Five strictly correlated electrons in a row of four model atoms

On a continuous line, the density ρ is a sum of normalized peaks, with weights 2 for exp(−2|x|), 0.9 for exp(−2|x − 3|), 1.1 for exp(−|x − 8|) and 1 for exp(−2|x − 12|). Pairs at distance d repel with w = 1/d. V is the least mean repulsion of any plan, a joint distribution of the five positions with density ρ.

Bounds on the repulsion are rounded outwards (lower ones down, upper ones up), but the terms of a sum to the nearest. Gaps come from the printed numbers.

Let N(x) be the mean number to the left of x. For falling, convex w, Seidl's plan is optimal (Colombo, De Pascale and Di Marino): draw t uniformly from (0, 1), and put the electrons where N(x) = t, t + 1, t + 2, t + 3 and t + 4. It keeps the count in every interval as steady as whole numbers allow. Here the electrons' territories meet at x = 0.00, 1.69, 6.30 and 10.70.

To bound its energy, cut t into K equal slices. Since w is convex, a pair's mean repulsion in a slice is at least w at its mean distance (Jensen), and at most the chord of w there, drawn across all distances that the positions' ranges allow (w at the least, if they are unbounded). For K = 5, with the chords from unrounded positions:
t | ranges of the positions | mean positions | repulsion ≥ | ≤
0 to 0.2 | −∞ to −0.81, 0.00 to 0.11, 1.69 to 2.60, 6.30 to 7.39, 10.70 to 11.58 | −1.31, 0.05, 2.24, 6.94, 11.24 | 0.735 + 0.282 + 0.121 + 0.080 + 0.457 + 0.145 + 0.089 + 0.213 + 0.111 + 0.233 ≥ 2.46 | 3.18
0.2 to 0.4 | −0.81 to −0.46, 0.11 to 0.25, 2.60 to 2.94, 7.39 to 7.90, 11.58 to 11.90 | −0.61, 0.18, 2.79, 7.67, 11.76 | 1.266 + 0.294 + 0.121 + 0.081 + 0.383 + 0.134 + 0.086 + 0.205 + 0.111 + 0.244 ≥ 2.92 | 3.06
0.4 to 0.6 | −0.46 to −0.26, 0.25 to 0.45, 2.94 to 3.20, 7.90 to 8.32, 11.90 to 12.12 | −0.35, 0.35, 3.06, 8.10, 12.01 | 1.429 + 0.293 + 0.118 + 0.081 + 0.369 + 0.129 + 0.086 + 0.198 + 0.112 + 0.256 ≥ 3.07 | 3.21
0.6 to 0.8 | −0.26 to −0.11, 0.45 to 0.79, 3.20 to 3.72, 8.32 to 9.01, 12.12 to 12.47 | −0.18, 0.60, 3.41, 8.62, 12.28 | 1.2821 + 0.2786 + 0.1136 + 0.0803 + 0.3559 + 0.1247 + 0.0856 + 0.1919 + 0.1127 + 0.2732 ≥ 2.89 | 3.04
0.8 to 1 | −0.11 to 0.00, 0.79 to 1.69, 3.72 to 6.30, 9.01 to 10.70, 12.47 to ∞ | −0.05, 1.15, 4.81, 9.74, 12.99 | 0.833 + 0.206 + 0.102 + 0.077 + 0.273 + 0.116 + 0.084 + 0.203 + 0.122 + 0.308 ≥ 2.32 | 2.92

Averaging over the slices, with the last upper bound standing for V in gap/V:
K | V ≥ | V ≤ | gap/V | time
1 | 2.64 | no bound | – | 0.03 s
2 | 2.65 | 4.74 | 76% | 0.03 s
5 | 2.732 | 3.082 | 13% | 0.09 s
20 | 2.7589 | 2.7886 | 1.1% | 0.2 s
100 | 2.76138 | 2.76378 | 0.087% | 0.9 s
500 | 2.761594 | 2.761865 | 0.0098% | 5 s

The dual certificate is the Kantorovich potential u, whose slope at x is the leftward force from the other electrons when one is at x. With u(−∞) = 0, uncertified and from unrounded positions:
x | ρ | N(x) | the others | u′ | u
−2 | 0.037 | 0.018 | 0.0, 1.8, 6.5, 10.9 | 0.34 | 0.97
−1 | 0.27 | 0.136 | 0.1, 2.4, 7.2, 11.4 | 0.98 | 1.54
0 | 2.0 | 1.001 | −3.3, 1.7, 6.3, 10.7 | 0.29 | 3.13
1 | 0.29 | 1.873 | −0.1, 4.2, 9.4, 12.7 | −0.76 | 1.81
2 | 0.16 | 2.044 | −1.6, 0.0, 6.7, 11.0 | −0.28 | 1.38
3 | 0.91 | 2.451 | −0.4, 0.3, 8.0, 12.0 | −0.17 | 1.17
4 | 0.13 | 2.849 | −0.1, 0.9, 9.3, 12.6 | −0.12 | 1.03
5 | 0.044 | 2.919 | 0.0, 1.2, 9.8, 12.9 | −0.05 | 0.94
6 | 0.077 | 2.973 | 0.0, 1.5, 10.4, 13.5 | −0.01 | 0.92
7 | 0.20 | 3.102 | −1.1, 0.1, 2.3, 11.3 | −0.03 | 0.89
8 | 0.55 | 3.450 | −0.4, 0.3, 3.0, 12.0 | −0.01 | 0.88
9 | 0.20 | 3.799 | −0.1, 0.8, 3.7, 12.5 | 0.02 | 0.88
10 | 0.093 | 3.935 | 0.0, 1.3, 5.3, 13.0 | 0.04 | 0.91
11 | 0.16 | 4.040 | −1.6, 0.0, 2.0, 6.6 | −0.08 | 0.91
12 | 1.0 | 4.490 | −0.4, 0.3, 3.0, 8.1 | −0.09 | 0.83
13 | 0.14 | 4.929 | 0.0, 1.2, 5.2, 9.9 | −0.14 | 0.72
14 | 0.020 | 4.989 | 0.0, 1.6, 6.2, 10.6 | −0.11 | 0.58

Moving the peaks, with their shapes fixed (K = 200):
centres | V ≥ | V ≤
0, 1.5, 4, 6 | 4.4447 | 4.4461
0, 2.25, 6, 9 | 3.3300 | 3.3311
0, 4.5, 12, 18 | 2.20485 | 2.20566
0, 6, 16, 24 | 1.93311 | 1.93396